A one-dimensional mixture of two Bose gases and one Fermi gas with contact repulsion

Spinless particles fill an infinite line, with ħ = 1, total density 1 and pair potentials λc δ(x − x′). We bound the ground-state energy per particle, E, at λ = 0.05, 0.1, 1 and 2.

Species | Density | Mass | c with A | c with B | c with C
A (boson) | 0.3 | 1 | 2 | 4 | 1
B (boson) | 0.5 | 1 | 4 | 8 | 3
C (fermion) | 0.2 | 1 | 1 | 3 | –

Bounds on E and e(γ) are rounded outwards (lower ones down, upper ones up). Gaps come from the printed numbers.

A Lieb–Liniger gas of density n, inverse mass μ and coupling g has the energy density μn³e(γ)/2, with γ = g/(μn). Here e rises from γ at weak coupling to π²/3, and is enclosed from its integral equation, at the unrounded γ. The lowest state of any symmetry is bosonic, so this is a lower bound for any set of species that share μ and g. Split H into such pieces, where the μ's of those that hold a species add to at most its 1/mass, and the g's of those that hold a pair to at most its λc. The pieces' energies add to a lower bound. Like fermions never meet, so their coupling counts as ∞.

λ | Piece | n | μ | g | γ | e(γ) ≥ | Energy
0.05 | ABC | 1 | 0.13 | 0.05 | 0.385 | 0.2928 | 0.01903
0.05 | AB | 0.8 | 0.21 | 0.05 | 0.298 | 0.2344 | 0.01260
0.05 | BC | 0.7 | 0.17 | 0.1 | 0.840 | 0.5583 | 0.01628
0.05 | B | 0.5 | 0.49 | 0.2 | 0.816 | 0.5457 | 0.01671
0.05 | C | 0.2 | 0.7 | ∞ | ∞ | 3.289 | 0.00921
So E ≥ 0.0738. Unused coupling: AB 0.1.
0.1 | ABC | 1 | 0.18 | 0.1 | 0.556 | 0.39957 | 0.03596
0.1 | AB | 0.8 | 0.2 | 0.1 | 0.625 | 0.44027 | 0.02254
0.1 | BC | 0.7 | 0.23 | 0.2 | 1.24 | 0.75233 | 0.02968
0.1 | B | 0.5 | 0.39 | 0.4 | 2.05 | 1.0679 | 0.02603
0.1 | C | 0.2 | 0.59 | ∞ | ∞ | 3.2898 | 0.00776
So E ≥ 0.121. Unused coupling: AB 0.2.
1 | ABC | 1 | 0.38 | 1 | 2.63 | 1.250 | 0.2375
1 | AB | 0.8 | 0.27 | 1 | 4.63 | 1.705 | 0.1178
1 | BC | 0.7 | 0.35 | 2 | 8.16 | 2.161 | 0.1297
1 | C | 0.2 | 0.27 | ∞ | ∞ | 3.289 | 0.0036
So E ≥ 0.488. Unused coupling: AB 2, BB 4.
2 | ABC | 1 | 0.48 | 2 | 4.17 | 1.618 | 0.3883
2 | AB | 0.8 | 0.27 | 1.95 | 9.03 | 2.236 | 0.1546
2 | BC | 0.7 | 0.25 | 4 | 22.9 | 2.785 | 0.1194
2 | A | 0.3 | 0.25 | 0.05 | 0.667 | 0.4640 | 0.0016
2 | C | 0.2 | 0.27 | ∞ | ∞ | 3.289 | 0.0036
So E ≥ 0.667. Unused coupling: AB 4.05, BB 8.05.

From above, a group of species shares one Lieb–Liniger wavefunction, with μ averaged over its particles and g over its pairs. Groups that overlap are independent, and add the mean field λc n n′ for each two of their species. Separate domains divide the line; n is then the density inside one, and its energy is weighted by its share.

λ | Group | Domain (share) | n | μ | g | γ | e(γ) ≤ | Energy
0.05 | AB | 1 (1) | 0.8 | 1 | 0.2640625 | 0.330 | 0.2567 | 0.06572
0.05 | C | 1 (1) | 0.2 | 1 | ∞ | ∞ | 3.290 | 0.01316
Mean field adds 0.01800, so E ≤ 0.0969.
0.1 | AB | 1 (1) | 0.8 | 1 | 0.528125 | 0.660 | 0.4605 | 0.1179
0.1 | C | 1 (1) | 0.2 | 1 | ∞ | ∞ | 3.290 | 0.0132
Mean field adds 0.0360, so E ≤ 0.168.
1 | A | 1 (0.4) | 0.75 | 1 | 2 | 2.67 | 1.261 | 0.1064
1 | C | 1 (0.4) | 0.5 | 1 | ∞ | ∞ | 3.290 | 0.0823
1 | B | 2 (0.6) | 5/6 | 1 | 8 | 9.60 | 2.282 | 0.3962
Mean field adds 0.1500, so E ≤ 0.735.
2 | A | 1 (0.42) | 5/7 | 1 | 4 | 5.60 | 1.863 | 0.1426
2 | C | 1 (0.42) | 10/21 | 1 | ∞ | ∞ | 3.290 | 0.0746
2 | B | 2 (0.58) | 25/29 | 1 | 16 | 18.6 | 2.688 | 0.4994
Mean field adds 0.2857, so E ≤ 1.003.

Method | λ = 0.05 | λ = 0.1 | λ = 1 | λ = 2
E ≥, pieces of one species (0.02 s per λ) | 0.0502 | 0.075 | 0.203 | 0.229
E ≥, pieces of up to two species (0.05 s) | 0.0716 | 0.116 | 0.421 | 0.545
E ≥, pieces of up to three species (0.06 s) | 0.0738 | 0.121 | 0.488 | 0.667
E ≤, all independent | 0.0983 | 0.172 | 1.164 | 2.150
E ≤, one group | 1.6450 | 1.645 | 1.645 | 1.645
E ≤, all apart | 0.1888 | 0.288 | 0.934 | 1.166
E ≤, best grouping | 0.0969 | 0.168 | 0.735 | 1.003
best gap/upper bound | 24% | 28% | 34% | 33%